Glauber dynamics of the Ising ferromagnet in a field on the body-centred cubic lattice

Every site of the body-centred cubic lattice (each site has 8 neighbours) has a spin + or −. A configuration's weight has a factor 6/5 per bond with equal spins and 2 per +. At rate 1 each site is redrawn given the rest. Bound the generator's least nonzero decay rate Δ, for all large periodic systems whose sides are multiples of 6 cells.

All bounds and ranges are rounded outwards (lower limits down, upper ones up). The percentage width comes from the printed bounds.

Dobrushin's bound. A one-site difference between two coupled copies heals at rate 1. It spreads to a neighbour no faster than its influence, the total variation by which it changes that neighbour's law. So Δ ≥ 1 − Σ influence. Throughout, outside neighbours are treated as independent, even if shared or adjacent, which only adds cases. A site's law, as one neighbour (the partner) changes, with one row for each value of its odds:
other neighbours | odds +:− without the partner | P(+) if the partner is +, − | influence (decimals rounded up)
+++++++ | 559872:78125 | 3359232/3749857, 93312/108937 | 0.0393
++++++− | 15552:3125 | 93312/108937, 2592/3217 | 0.0509
+++++−− | 432:125 | 2592/3217, 72/97 | 0.0635
++++−−− | 12:5 | 72/97, 2/3 | 22/291
+++−−−− | 5:3 | 2/3, 25/43 | 11/129
++−−−−− | 125:108 | 25/43, 625/1273 | 0.0905
+−−−−−− | 3125:3888 | 625/1273, 15625/38953 | 0.0899
−−−−−−− | 78125:139968 | 15625/38953, 390625/1230433 | 0.0837
With the largest influences rounded up, 1 − (8·0.0905) gives Δ ≥ 0.276.

Pairs. Minus the generator is a sum H of projectors hₓ = 1 − (conditional average over site x), which commute unless adjacent, so H² ≥ H + Σ{h,h′} over bonds. Also {h,h′} ≥ −c(h + h′), with c the two sites' maximal correlation given the rest. The largest distinct values:
their odds without each other | joint weights | c²
125:108, 125:108 | [[15625,11250], [11250,11664]] | 0.00818
So the largest c equals the largest influence, and this gains nothing on Dobrushin.

The coefficient of h may depend on the other sites, which h leaves alone. An exact check shows {h,h′} + ah + a′h′ ≥ 0 with these a, listed by the site's odds without its partner, for partner +, −:
559872:78125 → 0.07, −0.01; 15552:3125 → 0.09, −0.01; 78125:139968 → 0.27, 0.07; 432:125 → 0.1, 0; 3125:3888 → 0.21, 0.05; 12:5 → 0.12, 0.01; 125:108 → 0.17, 0.03; 5:3 → 0.14, 0.02
Over its bonds, a site's a add up, for example, to −0.01 + 7·0.09 = 0.62 amid +++++++−; −2·0.01 + 6·0.1 = 0.58 amid ++++++−−; 3·0 + 5·0.12 = 0.6 amid +++++−−−; 4·0.01 + 4·0.14 = 0.6 amid ++++−−−−; 3·0.17 + 5·0.02 = 0.61 amid +++−−−−−; 2·0.21 + 6·0.03 = 0.6 amid ++−−−−−−; 0.27 + 7·0.05 = 0.62 amid +−−−−−−−. The largest possible sum is 0.62, so Δ ≥ 0.38.

Clusters. A semidefinite program shares the products in H² among the bonds and the connected sets of k sites, so that each set's Σb{h,h′} + Σah is ≥ 0 for every boundary. Then Δ ≥ 1 − Σa, summed over the sets that contain a site.
k | shapes | boundary cases | Δ ≥ (each a constant) | Δ ≥ (each a depends on the neighbours) | unknowns in the latter | seconds
2 | 1 | 36 | 0.276 | 0.444 | 16 | 0.03
3 | 1 | 288 | 0.277 | 0.461 | 55 | 0.5
4 | 3 | 2758 | 0.282 | 0.476 | 129 | 32
Without the positive products of non-neighbours, k = 4 gives 0.455.

Upper bound. Δ ≤ ⟨H²⟩/⟨H⟩ for any test function. Take Σεₓuₓ, with u = 1, −1 on +, − and ε of one sign. With dₓ = hₓuₓ, the ratio is 1 + 2Σ_bonds Re(ε*ε′)⟨dd′⟩/Σ_sites |ε|²⟨d²⟩. Each average lies between its extremes over all boundary conditions of a surrounding patch:
patch | ⟨d²⟩ | ⟨dd′⟩ | Δ ≤
16 sites (0.1 s) | 0.499 to 0.837 | −0.0707 to −0.0244 | 0.767
20 sites (1 s) | 0.505 to 0.805 | −0.0646 to −0.025 | 0.752
Per cell, the last is 1 + (−8·0.025)/(0.805). So 0.476 ≤ Δ ≤ 0.752, a width of 37% of the upper bound.